Free energy of the spin-½ XY antiferromagnet in a field on the fluorite net with two types of bond at T = 5

The infinite fluorite net has sites A, B and C in each cell (x,y,z). With a bare letter meaning cell 0, the bonds of type 1 are the translates of A–B, A–B(−1,0,0), A–B(0,−1,0) and A–B(0,0,−1); those of type 2 are the translates of B–C, B–C(−1,0,0), B–C(0,−1,0) and B–C(0,0,−1). Each site has Pauli matrices X, Y, Z, and H is the sum of XᵢXⱼ + YᵢYⱼ over bonds of type 1, 2 XᵢXⱼ + 2 YᵢYⱼ over bonds of type 2 and −Zᵢ over sites. Bound f = −T ln tr e^(−H/T) per site.

Bounds are rounded outwards (lower ones down, upper ones up). Gaps and their scale Δ come from the printed numbers, and Δ is rounded up.

Cover the lattice with copies of a tile of N sites. The product of their Gibbs states gives Nf ≤ −T ln tr e^(−H_tile/T) + ⟨cut bonds⟩ (Gibbs–Bogoliubov). For a lower bound, put bonds related by H's symmetries in one class, and divide each coupling in the tile by the share of its class that the tiles keep. H is then the mean of that tiling's symmetric images, and as f is concave in H, Nf is at least the scaled tile's free energy.

The tile 1 = A, 2 = B, 3 = C has these levels, with Sᶻ = ΣZᵢ/2.
Sᶻ = ±1/2: on ↑↑↓, ↑↓↑, ↓↑↑, [0, 4, 0; 4, 0, 2; 0, 2, 0] gives −2√5, 0, 2√5
Sᶻ = ±3/2: 0
These are without the field, which adds −2 Sᶻ.
The trace is e^(1.09) + e^(0.69) + e^(3/5) + e^(1/5) + e^(−1/5) + … ≈ 10.235, and the cut bonds average zero, so f ≤ −3.8763. Scaling 1–2, 2–3 by 4 makes the trace e^(3.778) + e^(3.378) + e^(3/5) + e^(1/5) + e^(−1/5) + … ≈ 77.487, so f ≥ −7.2502.

These are the bounds from the tiles found to keep the most squared coupling, with times that leave out that search.
N | bonds kept | f ≥ | f ≤ | time
3 | 2 of 8 | −7.2502 | −3.8763 | 0.02 s
6 | 6 of 16 | −6.2272 | −4.0261 | 0.03 s
9 | 11 of 24 | −5.8718 | −4.1601 | 0.09 s
12 | 16 of 32 | −5.7467 | −4.1776 | 3 s

Now order the sites by z, then y, then x, then letter. Give each a shield, a few earlier sites, and let h be its bonds to earlier sites plus its field. By strong subadditivity, f is at least the mean over sites of ⟨h⟩ − T[S(site and shield) − S(shield)]. Each term alone is at least −T ln λmax(R), where R is e^(−h/T) traced over the site.
A has the earlier neighbours B(−1,0,0), B(0,−1,0), B(0,0,−1), and R has eigenvalues 2.116 (×2), 2.127 (×2), 2.275, 2.308, 2.626, 2.637. Its shield then grows by C(−1,0,0), C(0,−1,0).
B has the earlier neighbours A, C(−1,0,0), C(0,−1,0), C(0,0,−1), and R spans 2.126 to 5.836. Its shield then grows by B(1,−1,0).
C has the earlier neighbour B, and R has eigenvalues 2.358, 2.402. Its shield then grows by C(1,−1,0), C(0,1,−1), C(1,0,−1), B(1,1,−1).
So −(5/3) ln(2.637 × 5.836 × 2.402) gives f ≥ −6.02. The Markov entropy decomposition instead minimizes that mean over density matrices that agree wherever their images under H's symmetries overlap, with shields grown to k sites. Its gap to the best tiling's f ≤ −4.1776 is given relative to Δ = 1.64, the most that the best lower bound lets f lie below −T ln 2.
k | unknown averages | f ≥ | gap/Δ | time
1 | 65 | −5.5731 | 85% | 0.6 s
2 | 71 | −5.3658 | 72% | 0.4 s
3 | 92 | −5.3225 | 70% | 0.5 s
4 | 225 | −5.2185 | 63% | 1 s
5 | 1110 | −5.0976 | 56% | 12 s

These are some uncertified averages in the density matrices that attain those bounds, with a dash where none of them holds the sites.
average | k = 1 | k = 2 | k = 5
⟨XX⟩ on A, B | −0.390 | −0.390 | −0.334
⟨XX⟩ on B, C | −0.479 | −0.455 | −0.444
⟨Z⟩ on A | 0.156 | 0.156 | 0.161
⟨Z⟩ on B | 0.083 | 0.081 | 0.087
⟨Z⟩ on C | 0.095 | 0.113 | 0.114
⟨XX⟩ on B(−1,0,0), B(0,−1,0) | 0.563 | 0.564 | 0.413
⟨XX⟩ on A, C(−1,0,0) | 0.490 | 0.454 | 0.275
⟨XX⟩ on C(−1,0,0), C(0,−1,0) | 0.541 | 0.405 | 0.323
⟨XX⟩ on B, C(1,−1,0) | – | −0.573 | −0.384

With translations as the only lattice symmetry, k = 4 gives −5.2746. For comparison, the high-temperature series −T ln 2 − (43/6)T⁻¹ + (875/36)T⁻³ is no bound. It is set beside the bounds on f here.
T | k = 4 ≥ | tiles ≤ | series
20 | −14.271 | −14.053 | −14.218
10 | −7.783 | −7.306 | −7.624
5 | −5.219 | −4.177 | −4.705
5/2 | −4.697 | −2.955 | −3.044
5/4 | −4.724 | −2.612 | 5.845